Which solvable potential comes closest to the logarithmic potential for bottomonium?

In the continuum in three dimensions, H = −0.2∇² + V(r), in GeV and GeV⁻¹, for two quarks of mass 5, with V(r) = 0.75 ln r. With n radial nodes, bound the levels (n = 0, ℓ = 0), (n = 0, ℓ = 1), (n = 1, ℓ = 0) and (n = 0, ℓ = 2) by pointwise comparison with solvable potentials. Errors, in brackets, are relative to the kinetic energy.

Bounds are rounded outwards (lower ones down, upper ones up). Errors and the gap come from the printed numbers.

Let U be V plus the centrifugal term. If U − W ≥ c everywhere, min–max puts each level above c plus W's level, and U − W ≤ c puts it below. Each c is proved in interval arithmetic, for rounded parameters. Only some of the forms tried are listed. On each side the last is the best, leaving aside any that barely improves on a simpler one. Errors are measured from the middle of the node count's interval.

For n = 0, ℓ = 0, U = 0.75 ln r, and a validated node count gives 0.2875 < E < 0.2876, with a kinetic energy near 0.375.
- The Coulomb form, W = 0.2[s(s − 1)/r² − b/r], has the level 0.2[−b²/(2n + 2s)²]. With s = 1 and b = 2.73: W = −0.546/r and U − W ≥ 0.5119, tightest at r ≈ 0.73. Adding 0.2[−(2.73/2)²] ≈ −0.3726 gives E ≥ 0.139 (40%).
- The Pöschl–Teller form, W = 0.2[α²s(s − 1)/sinh²(αr) − α²b(b + 1) sech²(αr)], has the level 0.2[−α²(b − s − 2n)²] if b > s + 2n. With α = 1.1, s = 0.87 and b = 1.82: W = −0.0273702/sinh²(1.1r) − 1.2420408 sech²(1.1r) and U − W ≥ 0.4545, tightest at r ≈ 0.29 and 1.2. Adding 0.2[−(1.1·0.95)²] ≈ −0.2184 gives E ≥ 0.236 (14%).
- From below, the search found no gain from moving s away from 1 in the Coulomb form.
- The oscillator form, W = 0.2[s(s − 1)/r² + b²r²], has the level 0.2[b(4n + 2s + 1)]. With s = 1 and b = 1.24: W = 0.30752r² and U − W ≤ −0.3006, tightest at r ≈ 1.1. Adding 0.2[1.24·3] ≈ 0.7440 gives E ≤ 0.444 (42%).
- The trigonometric Rosen–Morse form, W = 0.2[s(s − 1)α²/sin²(αr) − bα cot(αr)], has the level 0.2[−b²/(2n + 2s)² + α²(n + s)²] inside a wall at π/α. With α = 0.93, s = 1.27 and b = 3.11: W = 0.059314842/sin²(0.93r) − 0.57846 cot(0.93r) and U − W ≤ 0.3482, tightest at r ≈ 0.37 and 1.4. Adding 0.2[1.1811² − (3.11/2.54)²] ≈ −0.0208 gives E ≤ 0.328 (11%).
- From above, the search found no gain from moving s away from 1 in the oscillator form.
The gap is 25%. This is how far the two best curves lie from U:
r | 0.24 | 0.52 | 0.94 | 1.5 | 2.2
probability inside r | 2% | 15% | 50% | 84% | 98%
Pöschl–Teller, below | 0.018 | 0.040 | 0.012 | 0.024 | 0.176
trigonometric Rosen–Morse, above | 0.081 | 0.012 | 0.012 | 0.003 | 0.130

For n = 0, ℓ = 1, U = 0.75 ln r + 0.4/r², and a validated node count gives 0.73519 < E < 0.73520, with a kinetic energy near 0.375.
- Coulomb, with s = 2 and b = 5.51: W = 0.4/r² − 1.102/r and U − W ≥ 1.0386, tightest at r ≈ 1.5. Adding 0.2[−(5.51/4)²] ≈ −0.3795 gives E ≥ 0.659 (20%).
- Pöschl–Teller, with α = 0.51, s = 1.71 and b = 4.08: W = 0.063157482/sinh²(0.51r) − 1.078187328 sech²(0.51r) and U − W ≥ 1.0142, tightest at r ≈ 0.86 and 2.2. Adding 0.2[−(0.51·2.37)²] ≈ −0.2922 gives E ≥ 0.722 (3.5%).
- Oscillator, with s = 2 and b = 0.743: W = 0.4/r² + 0.1104098r² and U − W ≤ 0.0836, tightest at r ≈ 1.8. Adding 0.2[0.743·5] ≈ 0.7430 gives E ≤ 0.827 (24%).
- Trigonometric Rosen–Morse, with α = 0.47, s = 2.45 and b = 6.4: W = 0.15694945/sin²(0.47r) − 0.6016 cot(0.47r) and U − W ≤ 0.81979, tightest at r ≈ 0.91 and 2.3. Adding 0.2[1.1515² − (6.4/4.9)²] ≈ −0.07600 gives E ≤ 0.7438 (2.3%).

For n = 1, ℓ = 0, U = 0.75 ln r, and a validated node count gives 0.8899 < E < 0.8900, with a kinetic energy near 0.375.
- Coulomb, with s = 1 and b = 5.48: W = −1.096/r and U − W ≥ 1.0345, tightest at r ≈ 1.5. Adding 0.2[−(5.48/4)²] ≈ −0.3754 gives E ≥ 0.659 (62%).
- Pöschl–Teller, with α = 0.6, s = 0.81 and b = 4.23: W = −0.0110808/sinh²(0.6r) − 1.5928488 sech²(0.6r) and U − W ≥ 0.9768, tightest at r ≈ 0.31 and 2.6. Adding 0.2[−(0.6·1.42)²] ≈ −0.1452 gives E ≥ 0.831 (16%).
- Oscillator, with s = 1 and b = 0.532: W = 0.0566048r² and U − W ≤ 0.3341, tightest at r ≈ 2.6. Adding 0.2[0.532·7] ≈ 0.7448 gives E ≤ 1.079 (50%).
- Trigonometric Rosen–Morse, with α = 0.53, s = 1.48 and b = 4.79: W = 0.039910272/sin²(0.53r) − 0.50774 cot(0.53r) and U − W ≤ 0.7762, tightest at r ≈ 0.44 and 2.8. Adding 0.2[1.3144² − (4.79/4.96)²] ≈ 0.1590 gives E ≤ 0.936 (12%).

For n = 0, ℓ = 2, U = 0.75 ln r + 1.2/r², and a validated node count gives 1.01432 < E < 1.01433, with a kinetic energy near 0.375.
- Coulomb, with s = 3 and b = 8.25: W = 1.2/r² − 1.65/r and U − W ≥ 1.3413, tightest at r ≈ 2.2. Adding 0.2[−(8.25/6)²] ≈ −0.3781 gives E ≥ 0.963 (14%).
- Pöschl–Teller, with α = 0.34, s = 2.54 and b = 6.14: W = 0.090436192/sinh²(0.34r) − 1.013571552 sech²(0.34r) and U − W ≥ 1.30797, tightest at r ≈ 1.5 and 3.0. Adding 0.2[−(0.34·3.6)²] ≈ −0.29964 gives E ≥ 1.0083 (1.6%).
- Oscillator, with s = 3 and b = 0.539: W = 1.2/r² + 0.0581042r² and U − W ≤ 0.3243, tightest at r ≈ 2.5. Adding 0.2[0.539·7] ≈ 0.7546 gives E ≤ 1.079 (17%).
- Trigonometric Rosen–Morse, with α = 0.32, s = 3.63 and b = 9.54: W = 0.195520512/sin²(0.32r) − 0.61056 cot(0.32r) and U − W ≤ 1.09341, tightest at r ≈ 1.5 and 3.0. Adding 0.2[1.1616² − (9.54/7.26)²] ≈ −0.07548 gives E ≤ 1.0180 (0.98%).

By these comparisons, the step from (n = 0, ℓ = 1) up to (n = 1, ℓ = 0) is between 0.08 and 0.22, which proves their order.